The Hartree–Fock weight in GeH₂⁻, from energy moments

GeH₂⁻ lies in the yz plane, with z pointing from Ge along the bisector of its two equal bonds. It has Ge–H = 1.64 Å and ∠HGeH = 91°. Ĥ is the Coulomb Hamiltonian of 7 electrons (28 more are frozen) in 6 orbitals: 8a₁² 4b₂² 9a₁² 4b₁¹ of Hartree–Fock (ROHF) in aug-cc-pVDZ, and the 2 virtual combinations closest to the STO-3G space. Its rounded integrals define a finite-basis problem, not the continuum one. Energies are in mEh, with totals counted from E(ROHF) = −2076.464 Eh. The spin-averaged Fock levels are 8a₁ −432 (66% on Ge), 4b₂ −208 (65% on H), 9a₁ −111 (76% on Ge), 4b₁ 102, 5b₂ 562 (66% on Ge) and 10a₁ 653 (58% on Ge). Percentages are uncertified weights of orbitals on sets of like atoms and, below, of vectors in excitations i → a of the ROHF determinant (only the largest are listed).

ψ is the lowest of 49 ²B₁ states (in C₂v), with energy E₀. Bound w = |⟨Φ|ψ⟩|², for the ROHF determinant Φ, from its Lanczos coefficients a_k (diagonal) and b_k, which encode its energy moments, and a sharp floor under the second level. Bounds are rounded outwards. Widths are taken from the printed bounds; other table entries, intermediate steps and diagnostics use unrounded values.

As exceptions, (V/D)², the share of the variance and the share of the slack come from the printed numbers.

The second ²B₁ level (69% 4b₂ → 5b₂), rounded down, is β = 366. A verified Cholesky factorization of Ĥ − β plus a rank-one term proves that only ψ lies below it (this step needs the whole matrix, and is not timed below). So w is Φ's whole weight below 366. These are the heaviest excitations in ψ, each with the norm V and mean energy D of its part of ĤΦ, and the first-order weight (V/D)² (all uncertified):
excitation | coupling V | energy D | (V/D)² | weight in ψ
4b₂ 9a₁ → 5b₂ 10a₁ | 78 | 1035 | 0.0057 | 0.0069
4b₂² → 5b₂² | 67 | 1037 | 0.0042 | 0.0044
9a₁² → 5b₂² | 54 | 870 | 0.0039 | 0.0033
8a₁ 4b₂ → 5b₂ 10a₁ | 65 | 1393 | 0.0022 | 0.0032
4b₂² → 10a₁² | 61 | 1138 | 0.0029 | 0.0027

Their V² make up 70% of the variance, b₁² = 174.93². With a₁ = 0, Cantelli's inequality gives w ≥ 366²/(366² + 174.93²) ≈ 0.814. Next, a₂ = 1119.85, so the Ritz values are 559.925 ∓ √(559.925² + 174.93²) = −26.69 and 1146.54. As E₀ is below the first, averaging (Ĥ − 1146.54)² in Φ gives w ≤ (174.93² + 1146.54²)/1173.23² ≈ 0.978 (Gauss). For the other side, the pivots of the Lanczos matrix minus β start from d₁ = −366, with d₂ = 1119.85 − 366 + 174.93²/366 = 837.5. Closing the chain with a* = β + b₂²/d₂ = 366 + 308.76²/837.5 = 479.8 makes β an eigenvalue, with the levels −31.7, 366 and 1265.4 (Gauss–Radau) and the lowest eigenvector (1, −0.1812, 0.1094). No spectrum with these moments has less weight below β (Chebyshev–Markov–Stieltjes), so w ≥ 1/(1 + 0.1812² + 0.1094²) ≈ 0.957.

Repeating this for 6 steps (0.9 ms to find a_k and b_k), the lowest levels also enclose E₀ (Lehmann, Ritz). The last column uses the uncertified w = 0.97256:
k | a_k | b_k | d_k | a* | E₀ ≥ | E₀ ≤ | w ≥ | w ≤ | width/(1 − w)
1 | 0 | 175 | −366 | 282 | −83.7 | 0 | 0.814 | 1 | 6.8
2 | 1120 | 309 | 837 | 480 | −31.8 | −26.6 | 0.957 | 0.978 | 0.77
3 | 1621 | 616 | 1141 | 699 | −28.76 | −28.07 | 0.9703 | 0.9741 | 0.14
4 | 1584 | 606 | 885 | 781 | −28.44 | −28.31 | 0.97228 | 0.97312 | 0.031
5 | 1263 | 535 | 481 | 961 | −28.405 | −28.379 | 0.97251 | 0.97275 | 0.0087
6 | 1311 | 492 | 349 | 1059 | −28.4005 | −28.3959 | 0.972552 | 0.972602 | 0.0018

At k = 3, 59% of the slack is in the lower bound, whose spectrum puts 0.0068 at 366. The true second level has 0.0012, and the heaviest excited levels have 0.0052 at 897 (28% 9a₁² → 5b₂²), 0.0057 at 1016 (32% 4b₂ 9a₁ → 5b₂ 10a₁) and 0.0040 at 1124 (24% 8a₁ 9a₁ → 5b₂²), uncertified. Lowering β to 169 or 50 would leave w ≥ 0.963 or 0.920. Knowing E₀ = −28.40 would give Eckart's w ≥ 366/394.40 ≈ 0.927, and Gordon's w ≤ 1/(1 + (28.40/174.93)²) ≈ 0.975, and then [0.9702, 0.9731] at k = 2, [0.97227, 0.97270] at k = 3 and [0.972526, 0.972590] at k = 4.

Varying ∠HGeH, with new orbitals each time:
∠HGeH | b₁ | a₂ | b₂ | β | w ≥ (Cantelli) | w at k = 2 | w later | heaviest excitation
91° | 175 | 1120 | 309 | 366 | 0.814 | [0.957, 0.978] | [0.9703, 0.9741] at k = 3 | 0.69% 4b₂ 9a₁ → 5b₂ 10a₁
120° | 176 | 1103 | 320 | 305 | 0.749 | [0.946, 0.977] | [0.9702, 0.9714] at k = 4 | 0.77% 4b₂ 9a₁ → 10a₁ 5b₂
140° | 179 | 1073 | 355 | 216 | 0.592 | [0.911, 0.975] | [0.9637, 0.9669] at k = 4 | 0.85% 4b₂ 9a₁ → 10a₁ 5b₂
160° | 184 | 1021 | 391 | 129 | 0.328 | [0.807, 0.971] | [0.9539, 0.9570] at k = 5 | 0.87% 4b₂ 9a₁ → 10a₁ 5b₂